Ground-state conditions that use the Hamiltonian: 6 electrons in 6 orbitals of the molecule BN1OC1=O

The molecule CH₂BNO₂ (SMILES BN1OC1=O, with its heavy atoms numbered from the left). Bond lengths in Å: B–N 1.37; B–H7 1.16. We keep 6 electrons in 6 localized RHF/6-31G orbitals, and freeze the other 30. Filled in the mean field: 1 = σ(B–N), 2 = σ(B–H7), 3 = p(N). Empty: 4 = p(B), 5 = σ*(B–N), 6 = σ*(B–H7).

H = Σ h_pq E_pq + ½ Σ (pq|rs)(E_pq E_rs − δ_qr E_ps), where E_pq = a_p†a_q + b_p†b_q, and a and b annihilate up and down electrons. Our bounds are for this finite model, defined by these rounded integrals, with h_pq = h_qp, (pq|rs) = (qp|rs) = (rs|pq) and all others zero. Repulsion integrals under 8 were replaced by their mean field. All energies are in millihartree.
h11 = −3580, h22 = −2460, h33 = −2809, h44 = −2143, h55 = −2121, h66 = −1657, h12 = −87, h15 = 252, h16 = −37, h25 = −129, h26 = −163, h34 = 145, h56 = −98
(11|11) = 784, (11|22) = 339, (11|33) = 592, (11|44) = 435, (11|55) = 619, (11|66) = 360, (22|22) = 633, (22|33) = 271, (22|44) = 400, (22|55) = 388, (22|66) = 598, (33|33) = 599, (33|44) = 374, (33|55) = 476, (33|66) = 283, (44|44) = 460, (44|55) = 446, (44|66) = 406, (55|55) = 561, (55|66) = 403, (66|66) = 608
(12|12) = 8, (13|13) = 83, (14|14) = 16, (15|15) = 127, (16|16) = 10, (24|24) = 34, (25|25) = 25, (26|26) = 143, (34|34) = 67, (35|35) = 24, (45|45) = 39, (46|46) = 27, (56|56) = 26
(11|15) = −127, (11|25) = 40, (11|26) = 68, (11|34) = −66, (11|56) = 16, (22|12) = 9, (22|15) = 49, (22|16) = 19, (22|26) = −50, (22|34) = 47, (22|56) = 23, (33|15) = −118, (33|25) = 29, (33|26) = 42, (33|34) = −106, (33|56) = 11, (44|15) = 21, (44|25) = 9, (44|26) = 71, (44|34) = 29, (55|15) = −49, (55|25) = 23, (55|26) = 73, (55|34) = −18, (66|15) = 50, (66|16) = 14, (66|25) = −8, (66|26) = −60, (66|34) = 46, (66|56) = 17
(12|15) = 9, (12|16) = 8, (12|25) = 10, (12|56) = 11, (13|14) = −9, (13|24) = 13, (13|35) = −22, (13|45) = 39, (13|46) = 10, (14|24) = 8, (14|35) = 18, (14|45) = 11, (14|46) = 8, (15|26) = 15, (15|34) = 70, (16|25) = 9, (16|56) = 14, (23|24) = 10, (23|46) = 8, (24|36) = 8, (24|45) = 17, (24|46) = 27, (25|26) = 10, (25|56) = 19, (26|34) = 12, (26|56) = −13, (36|46) = 8, (45|46) = 15

We want to raise a lower bound on the energy E of the lowest singlet by using that it is an eigenstate, and not just any state. The variational 2-RDM (two-electron reduced density matrix) lower bound, or bootstrap, is a semidefinite program. Its unknowns are the one- and two-body moments (expectation values), and it minimizes ⟨H⟩ under conditions that the true state meets. The moments that it finds, the minimizer, need not be those of any state. They can be taken real, and averaged over spin rotations and the changes of orbitals' signs that leave H unchanged. They obey the sum rules ⟨N⟩ = 6, ⟨E_pq N⟩ = 6⟨E_pq⟩ and ⟨S²⟩ = 0, with ⟨b_p†a_q S₊⟩ = 0 since S₊ = Σ a_p†b_p annihilates a singlet. The usual conditions are ⟨O†O⟩ ≥ 0 for every O that removes two electrons (the P condition), adds two (Q) or moves one (G), and each splits into a singlet and a triplet block by the spin of O. We first tried the removal, attachment and spin-flip conditions below on top of P, Q and G, with thresholds just under the exact ones, but together they closed under 1% of the gap. So, to give them more to do, we start with Q alone. At each step we try further conditions, going on to larger ones, up to a limit, if none gains much. We shortlist them by their results, and from that list keep the cheapest that gains at least two thirds as much as the best.

For orbital 1, say, α1 = a1†a1, β1 = b1†b1, α1′ = 1 − α1, n1 = E11, m1 = 2 − n1, S1 is its spin, and z1, s1 and d1 project on zero, single and double occupation. A configuration lists the number of electrons in each orbital. The upper bound comes from a trial state, here the lowest singlet eigenvector, at −11089.203. Its main configurations, with their weights rounded down, are 222000 97.8%, 202002 0.67%, 121110 0.44%, 220200 0.39%, 022020 0.22%, 221100 0.18%. Numbers are computed in floating point unless they are called proved. Proved bounds are rounded outwards. Unproved energies and gains can be off by 1 in their last digit, as we round them so that they add up. Working uses the printed numbers, an expectation value given without working uses the unrounded moments, and a 0 may be a small number rounded.

If O takes the state into sectors whose energies are all at least E + Δ, then ⟨O†[H, O]⟩ ≥ Δ⟨O†O⟩. With O a combination of single annihilators (removal) or creators (attachment), this is a matrix condition on the two-body moments, as in the extended Koopmans theorem. For spin flips, O is a combination of the a_p†b_q, and we add the same inequality for O†, which cancels the three-body terms.

We need proved thresholds Δ. The trial state proves E ≤ −11089.203, and P, Q and G prove these bounds on the neighbouring sectors, all rounded outwards.
Removing an electron gives a doublet, at least −10551.223. So removal energies are at least −10551.223 − (−11089.203) ≥ 537.
Adding an electron gives a doublet, at least −10934.145. So attachment energies are at least −10934.145 − (−11089.203) ≥ 155.
Flipping a spin gives a triplet, at least −10787.306. So spin-flip energies are at least −10787.306 − (−11089.203) ≥ 301.

Step 1. Q alone gives −12936.163, which leaves a gap of 1846.960. We show a few of the moments, rounded, in units of 10⁻³. We mostly pick ones that differ a lot from the trial state's, or that a test below depends on.
moment | meaning | trial state | minimizer
d4 | p(B) doubly occupied | 5 | 1000
d5 | σ*(B–N) doubly occupied | 3 | −1896
d6 | σ*(B–H7) doubly occupied | 7 | −1854
n4 | electrons in p(B) | 17 | 1996
n5n6 | electrons in σ*(B–N) times electrons in σ*(B–H7) | 0 | 6434
S5·S6 | spin correlation of σ*(B–N) and σ*(B–H7) | 0 | −2066
E62 | an electron from σ(B–H7) to σ*(B–H7) | 0 | 533
Against the trial state, the minimizer changes the terms of H that move no electrons by −1570.50. Among the others, it saves most on moving an electron from σ(B–H7) to σ*(B–H7) (−170.46), then an electron from σ(B–N) to σ*(B–N) (−130.40).

The largest Δ at which each condition holds in the trial state is 557 for removal, 167 for attachment and 342 for spin flips, and in the minimizer 122, 890 and −29. That leaves out the eigenvectors of the right-hand side's matrix with eigenvalues under 0.0001.

At each step we search separately for broken removal, attachment and spin-flip inequalities, and reserve up to two numbered tests for them in this step, and up to one in each later step, even if other kinds of test promise more. To find the other numbered tests, we scan thousands of simple inequalities at the minimizer, and pick a few that it breaks, favouring short ones with a large estimated gain.

(1) This tests the energy of flipping a spin in σ*(B–N), with O = a5†b5. We write out the commutator's largest terms, with the moments as plain numbers, and add the others last.
⟨[O†, [H, O]]⟩ = ⟨(208/3) S5·S6 − 50 E51n6 − (76/3) E62n5 + 49 E51n5 − 21 E51n4 − 17 E65n6 − 15 E62E15 + …⟩ = (208/3)(−2.0659) − 50(−1.1852) − (76/3)(−1.5949) + 49(0.3934) − 21(0.7742) − 17(−0.6846) − 15(0.3693) + 11.32 ≈ −23.13
⟨O†O + OO†⟩ = ⟨n5 − 2 d5⟩ = 2.8484
With Δ = 301, ⟨[O†, [H, O]]⟩ − Δ⟨O†O + OO†⟩ = −23.13 − 301(2.8484) ≈ −880.5, which is impossible. The trial state gives 6.57.

(2) This tests the energy of removing an electron from p(B), with O = b4.
⟨O†[H, O]⟩ = ⟨−460 d4 − 213.25 n4n5 − 196.25 n4n6 − 79 n4 − 71 E62n4 + 191.5 m2n4 + 213.5 m1n4 + …⟩ = −460(1) − 213.25(−1.8902) − 196.25(−1.7918) − 79(1.9962) − 71(1.0666) + 191.5(0.2025) + 213.5(0.1117) + 4.57 ≈ 128.49
⟨O†O⟩ = ⟨½ n4⟩ = 0.9981
With Δ = 537, ⟨O†[H, O]⟩ − Δ⟨O†O⟩ = 128.49 − 537(0.9981) ≈ −407.49, which is impossible. The trial state gives 6.15.

(3) An orbital that is empty or doubly occupied acts as a spin ½ (Anderson's pseudospin), which adding a pair flips. W = ¼[(n5 − 1)(n6 − 1) − (E56² + E65²)] is a product of the pseudospins of σ*(B–N) and σ*(B–H7). It is ¼ or −¾ if neither is singly occupied, and otherwise 0. So W ≤ ¼(1 − s6).
⟨¼(1 − s6) − W⟩ = ⟨¼ n5 + ½ d6 − ¼ n5n6 + ½ E65²⟩ = ¼(−944) + ½(−1854) − ¼(6434) + ½(−88) = −2815.5, which is impossible. The trial state gives 6.8.

Erdahl's T2 condition is ⟨O†O + OO†⟩ ≥ 0 for any sum O of products of a creator followed by two annihilators. The three-body terms cancel. Braces limit O to some orbitals. Doublet or quartet limits O to that spin. We can ask that a few orbitals have a positive reduced density matrix, with only the electron numbers and spins that the other orbitals can complete. Its higher moments are new unknowns, shared with any other condition on those orbitals.
A condition's cost is its number of Lagrange multipliers: one for an equation or inequality, and r(r + 1)/2 for each spin block with r rows, which makes 2034 for P, Q and G. Its least eigenvalue is that of its matrix at the current minimizer, in the moments' units, with a row for each distinct product of operators. Its gain is the rise in the bound when we add it and solve again. A density matrix has a row for each allowed state. Higher moments are chosen to make the least eigenvalue as large as possible, even where kept conditions share them.
To search for good orbitals for a type of condition, we estimate the gains of many choices, solve with up to three of the most promising, and list the best. Other candidates may just take the orbitals of a numbered test. In all we solve with 16 conditions, and list 12. From a long list like this one we also drop some at random, but never the best of all.
condition | cost | least eigenvalue | gain
(2) alone | 1 | – | 803.556
(1) alone | 1 | – | 285.460
density matrix of {5,6} | 15 | −1416 | 1355.043
attachment energies ≥ 155 | 21 | – | 0.000
removal energies ≥ 537 | 21 | – | 854.872
(3) for every choice of orbitals | 30 | – | 518.471
quartet T2 on {2,5,6} | 45 | −2941 | 1371.061
triplet P | 120 | −500 | 1293.034
singlet P | 231 | −1995 | 1717.205
spin-flip energies ≥ 301 | 666 | – | 412.749
triplet G | 666 | −2994 | 1786.764
singlet G | 666 | −5987 | 1833.830
We keep the density matrix of {5,6}, and the gap falls to 491.917.

Step 2.
moment | meaning | trial state | minimizer
m2 | holes in σ(B–H7) | 16 | 733
n4 | electrons in p(B) | 17 | 1029
m2n5 | holes in σ(B–H7) times electrons in σ*(B–N) | 1 | −1609
E62 | an electron from σ(B–H7) to σ*(B–H7) | 0 | 601
E62n4 | an electron from σ(B–H7) to σ*(B–H7), times electrons in p(B) | −1 | 954

(4) This tests the energy of flipping a spin in σ(B–H7) and σ*(B–H7), with O = 2 a2†b2 + a6†b6.
⟨[O†, [H, O]]⟩ = ⟨−(371/3) E62n5 − 171 E42E64 − 143 E62n4 + (800/3) S2·S5 + (1088/3) S2·S4 + 60 E62n6 − (361/3) E52E65 + …⟩ = −(371/3)(−1.6666) − 171(−1.0291) − 143(0.9545) + (800/3)(−0.2164) + (1088/3)(−0.1545) + 60(0.9055) − (361/3)(0.4203) + 68.95 ≈ 204.55
⟨O†O + OO†⟩ = ⟨4 m2 + n6 − 8 z2 − 2 d6 + (16/3) S2·S6⟩ = 2.2939
With Δ = 301, ⟨[O†, [H, O]]⟩ − Δ⟨O†O + OO†⟩ = 204.55 − 301(2.2939) ≈ −485.91, which is impossible. The trial state gives 3.03.

(5) This tests the spins and occupations of σ(B–H7) and σ*(B–N) with the G operators u = a2†a5 and v = b2†b5.
⟨u†u⟩ = ⟨α2′α5⟩ = −330, which is already impossible
⟨v†v⟩ = ⟨β2′β5⟩ = −330, which is already impossible
⟨u†v⟩ = ⟨a2†b5†b2a5⟩ = 144
For O = u − v, ⟨O†O⟩ = −330 + (−330) − 2(144) = −948, which is impossible. The trial state gives 0.4.

Three sets in braces give the orbitals for each of O's three factors. The stability condition is ⟨[O†, [H, O]]⟩ ≥ 0 for every combination O of the E_pq, which keeps N and S and so can't lower the energy.
We solve with 16 conditions, and list 12.
condition | cost | least eigenvalue | gain
(5) alone | 1 | – | 92.164
(4) alone | 1 | – | 38.141
quartet T2 on {2,6}†{1,6}{5,6} | 21 | −844 | 171.803
removal energies ≥ 537 | 21 | – | 95.809
attachment energies ≥ 155 | 21 | – | 0.000
quartet T2 on {2,5,6} | 45 | −974 | 177.405
triplet P | 120 | −419 | 212.284
singlet P | 231 | −1033 | 364.667
singlet G | 666 | −2104 | 479.036
triplet G | 666 | −871 | 433.290
stability condition | 666 | – | 0.000
spin-flip energies ≥ 301 | 666 | – | 238.644
We keep singlet P, and the gap falls to 127.250.

Step 3.
moment | meaning | trial state | minimizer
m3 | holes in p(N) | 15 | 276
n4 | electrons in p(B) | 17 | 280
m3n5 | holes in p(N) times electrons in σ*(B–N) | 6 | 347
E43 | an electron from p(N) to p(B) | 56 | 327
E43n5 | an electron from p(N) to p(B), times electrons in σ*(B–N) | −2 | 790
With K = n4 + n5 + n6 electrons excited, ⟨K(K − 1)⟩/⟨K⟩ would be 1 for double excitations alone. It is 0.99 in the trial state and 1.24 in the minimizer, whose excitations come in larger bunches.

(6) This tests the energy of removing an electron from p(N) and p(B), with O = b3 + 2 b4.
⟨O†[H, O]⟩ = ⟨−877 E43n5 − 804 E43n6 + 567 + 812.75 m3n4 − 835 n4n5 + 688 E43 − 827 n4n6 + …⟩ = −877(0.7902) − 804(−0.7508) + 567 + 812.75(0.42) − 835(0.3509) + 688(0.3274) − 827(−0.2584) + (−106.35) ≈ 858.59
⟨O†O⟩ = ⟨1 − ½ m3 + 2 n4 + 2 E43⟩ = 2.0761
With Δ = 537, ⟨O†[H, O]⟩ − Δ⟨O†O⟩ = 858.59 − 537(2.0761) ≈ −256.28, which is impossible. The trial state gives 22.71.

(7) X = α3′ + α6 − β5 takes integer values, so X(X − 1) ≥ 0.
⟨½X(X − 1)⟩ = ⟨β5 − α3′β5 + α3′α6 − β5α6⟩ = 15 − 61 + (−91) − 7 = −144, which is impossible. The trial state gives 3.4.

We solve with 15 conditions, and list 11.
condition | cost | least eigenvalue | gain
(6) alone | 1 | – | 25.301
attachment energies ≥ 155 | 21 | – | 0.000
removal energies ≥ 537 | 21 | – | 25.309
quartet T2 on {4}†{2,5,6}{3,4,5} | 36 | −345 | 67.821
quartet T2 on {3,4,5} | 45 | −386 | 59.514
density matrix of {3,5,6} | 105 | −17 | 36.901
(7) for every choice of orbitals | 120 | – | 28.314
triplet P | 120 | −321 | 75.081
singlet G | 666 | −817 | 120.024
spin-flip energies ≥ 301 | 666 | – | 62.077
triplet G | 666 | −173 | 76.337
We keep singlet G, and the gap falls to 7.226.

Step 4. The unit is now 10⁻⁴.
moment | meaning | trial state | minimizer
z2 | σ(B–H7) empty | 77 | 107
m2m3 | holes in σ(B–H7) times holes in p(N) | 7 | 230
m2n4 | holes in σ(B–H7) times electrons in p(B) | 35 | 284
S2·S5 | spin correlation of σ(B–H7) and σ*(B–N) | 0 | 17
E51² | a pair from σ(B–N) to σ*(B–N) | −953 | −1304
Against the trial state, the minimizer changes the terms of H that move no electrons by +7.87. Among the others, it saves most on moving a pair from σ(B–N) to σ*(B–N) (−4.46), then a pair from σ(B–H7) to σ*(B–H7) (−2.33), then two electrons from σ(B–N) and p(N) to p(B) and σ*(B–N) (−1.87).
⟨K(K − 1)⟩/⟨K⟩ is 2.67, against 0.99 in the trial state.

(8) The spin of σ*(B–N) can couple to σ(B–H7) only while that holds one electron, and S2·S5 is −¾ in a singlet and ¼ in a triplet. So S2·S5 ≤ ¼ s2.
⟨¼ s2 − S2·S5⟩ = ¼(−36) − 17 = −26, which is impossible. The trial state gives 1.7.

We solve with 12 conditions, and list 9.
condition | cost | least eigenvalue | gain
(8) alone | 1 | – | 0.601
removal energies ≥ 537 | 21 | – | 0.000
attachment energies ≥ 155 | 21 | – | 0.000
(8) for every choice of orbitals | 30 | – | 1.377
quartet T2 on {2,3,6} | 45 | −43 | 1.812
quartet T2 on {2,4}†{2,4,6}{3,4,6} | 78 | −47 | 2.129
triplet P | 120 | −4.4 | 0.193
spin-flip energies ≥ 301 | 666 | – | 0.000
triplet G | 666 | −134 | 4.623
The last addition has cut the gain of removal energies ≥ 537 from 25.309 to 0.000. We keep triplet G, and the gap falls to 2.603.

Step 5.
moment | meaning | trial state | minimizer
d5 | σ*(B–N) doubly occupied | 26 | 35
z2 | σ(B–H7) empty | 77 | 85
m1m2 | holes in σ(B–N) times holes in σ(B–H7) | 4 | 80
m2n4 | holes in σ(B–H7) times electrons in p(B) | 35 | 110
E51E43 | electrons from σ(B–N) to σ*(B–N) and from p(N) to p(B) | −1257 | −1340
⟨K(K − 1)⟩/⟨K⟩ is 1.58, against 0.99 in the trial state.

(9) The spin of σ(B–H7) can't pair fully with σ(B–N) and p(N) at once. They have spin j ≤ 1, and its product with a spin ½ is at least −(j + 1)/2. So S2·(S1 + S3) ≥ −s2.
⟨s2 + S1·S2 + S2·S3⟩ = 6 + (−6) + (−7) = −7, which is impossible. The trial state gives 1.9. Mixing in 7/8.9 ≈ 79% of the trial state would repair it, so alone it can close at most that much of the gap.

(10) W = 2 S1·S5 + S4·S5 vanishes unless σ*(B–N) has an unpaired electron. If only orbital 1 has one too, W ≥ −3/2, and if only 4 has, W ≥ −¾. If both have, W is ¾ in the quartet and −¾ ± ½√3 in the doublets. So, rounding down, W ≥ −(13/8) s5.
⟨(13/8) s5 + 2 S1·S5 + S4·S5⟩ = (13/8)(42) + 2(−32) + (−17) = −12.75, which is impossible. The trial state gives 4.8.

T1 is like T2, but for products of three annihilators.
We solve with 37 conditions, and list 12.
condition | cost | least eigenvalue | gain
(9) alone | 1 | – | 0.037
removal energies ≥ 537 | 21 | – | 0.000
attachment energies ≥ 155 | 21 | – | 0.000
quartet T2 on {2,4}†{2,4,6}{3,4,6} | 78 | −7.8 | 0.114
density matrix of {1,2,3} | 105 | −0.31 | 0.075
density matrix of {1,4,5} | 105 | −0.30 | 0.157
triplet P | 120 | −3.1 | 0.078
quartet T2 on {2,3,4,6} | 300 | −11 | 0.617
spin-flip energies ≥ 301 | 666 | – | 0.000
quartet T2 on {2,3,4,6}†{2,4,5,6}{3,4,5,6} | 820 | −12 | 0.788
T1 on {1,2,4,5,6} | 875 | −13 | 1.216
T1 on {2,3}{2,4,6}{1,3,4,5,6} | 925 | −18 | 1.027
We keep T1 on {1,2,4,5,6}, and the gap falls to 1.387.

How much does the threshold matter? The least removal energy, from the sectors' lowest eigenvalues, is 543.2. We impose the removal condition with several thresholds, valid or not.
Δ | bound at the start | with our other additions
487 | −12142.803 | −11090.590
537 | −12081.291 | −11090.590
561 | −12050.259 | −11090.578
586 | −12015.221 | −11087.467
656 | −11880.719 | over 100 above the trial state
From Δ = 586 on, a result lies above the trial state's −11089.203. So a threshold that is only guessed can give a false bound.

T2′ extends T2 by letting each of its two squares add its own single annihilators, on any of the same orbitals, to O.
Our five additions cost 2453. Leaving out each addition in turn would lose 0.000, 0.920, 29.864, 1.747 and 1.216. So the density matrix of {5,6} could now be dropped. For comparison, P, Q and G leave 2.529 alone, or 0.025 with all of T2′.

For the conditions that we kept, the Lagrange multipliers write H as a constant plus terms with nonnegative expectation values (a sum-of-squares certificate, too long to print). Rounding them and the trial state, checking in exact arithmetic and rounding the result outwards proves −11090.591 ≤ E ≤ −11089.203.
Evaluating the certificate in the trial state shows where the remaining gap is, rounded so as to add up: 0.195 in Q, 0.088 in singlet P, 0.472 in singlet G, 0.234 in triplet G and 0.398 in T1 on {1,2,4,5,6}. The other condition has under 0.001.